24 free fermions in a polyomino of 16 squares

A · · · ·
B C · · ·
D E F G H
I J K L M
N O P · ·

A to P are unit squares. Spinless fermions fill the lowest 24 levels λₙ of the continuum −∇² in their union, which has hard walls. Bound each level and the total energy. Which particle numbers close a shell?

Bounds, including those on the gaps between levels, are rounded outwards (lower ones down, upper ones up). Gaps and percentages come from the printed bounds.

With area 16, the Li–Yau bound on the sum is 2π×24²/16 ≥ 226.1. Cutting the region into rectangles, and freeing each side that isn't entirely wall, lowers every level. A rectangle's levels are π² times the sum of (half-waves/length)² along x and y:

piece | size | hard on | levels/π²
A | 1×1 | left, right, top | 1 + (1/2)² = 5/4; too high: 1 + (3/2)² = 13/4
BC | 2×1 | left, right | (1/2)² + 0 = 1/4; 1 + 0 = 1; (1/2)² + 1 = 5/4; 1 + 1 = 2; too high: (3/2)² + 0 = 9/4
DEFIJKNOP | 3×3 | left, bottom | (1/6)² + (1/6)² = 1/18; (1/6)² + (1/2)² = 5/18; (1/2)² + (1/6)² = 5/18; (1/2)² + (1/2)² = 1/2; (1/6)² + (5/6)² = 13/18; (5/6)² + (1/6)² = 13/18; (1/2)² + (5/6)² = 17/18; (5/6)² + (1/2)² = 17/18; (1/6)² + (7/6)² = 25/18; (5/6)² + (5/6)² = 25/18; (7/6)² + (1/6)² = 25/18; (1/2)² + (7/6)² = 29/18; (7/6)² + (1/2)² = 29/18; (5/6)² + (7/6)² = 37/18; (7/6)² + (5/6)² = 37/18; too high: (1/6)² + (3/2)² = 41/18
GHLM | 2×2 | right, bottom, top | (1/4)² + (1/2)² = 5/16; (3/4)² + (1/2)² = 13/16; (1/4)² + 1 = 17/16; (3/4)² + 1 = 25/16; (5/4)² + (1/2)² = 29/16; too high: (1/4)² + (3/2)² = 37/16

Hard partitions raise every level:

piece | size | levels/π²
A | 1×1 | 1 + 1 = 2; too high: 1 + 2² = 5
BC | 2×1 | (1/2)² + 1 = 5/4; 1 + 1 = 2; too high: (3/2)² + 1 = 13/4
DEFIJKNOP | 3×3 | (1/3)² + (1/3)² = 2/9; (1/3)² + (2/3)² = 5/9; (2/3)² + (1/3)² = 5/9; (2/3)² + (2/3)² = 8/9; (1/3)² + 1 = 10/9; 1 + (1/3)² = 10/9; (2/3)² + 1 = 13/9; 1 + (2/3)² = 13/9; (1/3)² + (4/3)² = 17/9; (4/3)² + (1/3)² = 17/9; 1 + 1 = 2; (2/3)² + (4/3)² = 20/9; (4/3)² + (2/3)² = 20/9; 1 + (4/3)² = 25/9; (4/3)² + 1 = 25/9; too high: (1/3)² + (5/3)² = 26/9
GHLM | 2×2 | (1/2)² + (1/2)² = 1/2; (1/2)² + 1 = 5/4; 1 + (1/2)² = 5/4; 1 + 1 = 2; (1/2)² + (3/2)² = 5/2; (3/2)² + (1/2)² = 5/2; too high: 1 + (3/2)² = 13/4

Crouzeix–Raviart levels μₙ on triangles of diameter at most h give 1/λₙ ≤ 1/μₙ + (0.1893h)² (Liu). This proves λ₂₉ ≥ 28.3, which lets the Lehmann–Goerisch method turn 28 piecewise polynomial Ritz functions into lower bounds. Level by level, there are four lower bounds and two upper ones:

n | ≥ cut | ≥ enclosing 5×5 box | ≥ Liu | ≥ Lehmann | ≤ Ritz | ≤ partitioned
1 | 0.54 | 0.78 | 1.71 | 1.7221 | 1.7222 | 2.20
2 | 2.46 | 1.97 | 3.33 | 3.3466 | 3.3467 | 4.94
3 | 2.74 | 1.97 | 4.00 | 4.0346 | 4.0347 | 5.49
4 | 2.74 | 3.15 | 5.16 | 5.1929 | 5.1930 | 5.49
5 | 3.08 | 3.94 | 6.43 | 6.4843 | 6.4844 | 8.78
6 | 4.93 | 3.94 | 7.68 | 7.7385 | 7.7386 | 10.97
7 | 7.12 | 5.13 | 8.48 | 8.5820 | 8.5821 | 10.97
8 | 7.12 | 5.13 | 9.99 | 10.1110 | 10.1111 | 12.34
9 | 8.01 | 6.71 | 10.66 | 10.7811 | 10.7812 | 12.34
10 | 9.32 | 6.71 | 11.28 | 11.3852 | 11.3853 | 12.34
11 | 9.32 | 7.10 | 12.22 | 12.3649 | 12.3651 | 14.26
12 | 9.86 | 7.89 | 12.68 | 12.8568 | 12.8569 | 14.26
13 | 10.48 | 7.89 | 13.46 | 13.6399 | 13.6400 | 18.65
14 | 12.33 | 9.86 | 15.03 | 15.2471 | 15.2474 | 18.65
15 | 12.33 | 9.86 | 16.31 | 16.5600 | 16.5603 | 19.74
16 | 13.70 | 10.26 | 16.40 | 16.6721 | 16.6724 | 19.74
17 | 13.70 | 10.26 | 17.08 | 17.3446 | 17.3450 | 19.74
18 | 13.70 | 11.44 | 19.35 | 19.7391 | 19.7393 | 19.74
19 | 15.42 | 11.44 | 19.44 | 19.7993 | 19.8003 | 21.94
20 | 15.90 | 12.63 | 20.03 | 20.3932 | 20.3942 | 21.94
21 | 15.90 | 13.42 | 21.12 | 21.5163 | 21.5182 | 24.68
22 | 17.88 | 13.42 | 22.69 | 23.1419 | 23.1459 | 24.68
23 | 19.73 | 14.60 | 23.50 | 24.0044 | 24.0104 | 27.42
24 | 20.28 | 14.60 | 23.71 | 24.2515 | 24.2553 | 27.42

Below, bracketing sums the cut and partitioned columns, and the finer Liu row and the last row sum theirs. The other rows are separate runs. Rows with a polynomial degree use Lehmann–Goerisch and Ritz, on meshes that are plain or graded towards the re-entrant corners. Liu's totals are compared with the last upper bound.

method | size | total ≥ | total ≤ | gap/upper | time
bracketing | 4 and 4 pieces | 248 | 379 | 35% | –
Liu, h = 0.50 | 364 edges | 261.9 | – | 20% | 60 ms
Liu, h = 0.13 | 6064 edges | 321.7 | – | 1.6% | 1.3 s
degree 2 | 109 functions | no bound, as Ritz value 28 is 32.90 | 359.0 | – | 10 ms
degree 3 | 259 functions | 301 | 330 | 8.8% | 50 ms
degree 3, graded | 565 functions | 307 | 329 | 6.7% | 90 ms
degree 5, graded | 2491 functions | 326.909 | 326.930 | 0.0064% | 0.3 s

With λ₂₅ ≥ 24.8183, the lower bounds' mean spacing is 0.962. The widest proved gaps follow 17 particles (at least 2.39, or 2.5 spacings), one particle (at least 1.62, or 1.7 spacings) and 21 particles (at least 1.62, or 1.7 spacings). Even the narrowest, after 18 particles, is at least 0.060, so all 24 levels are simple.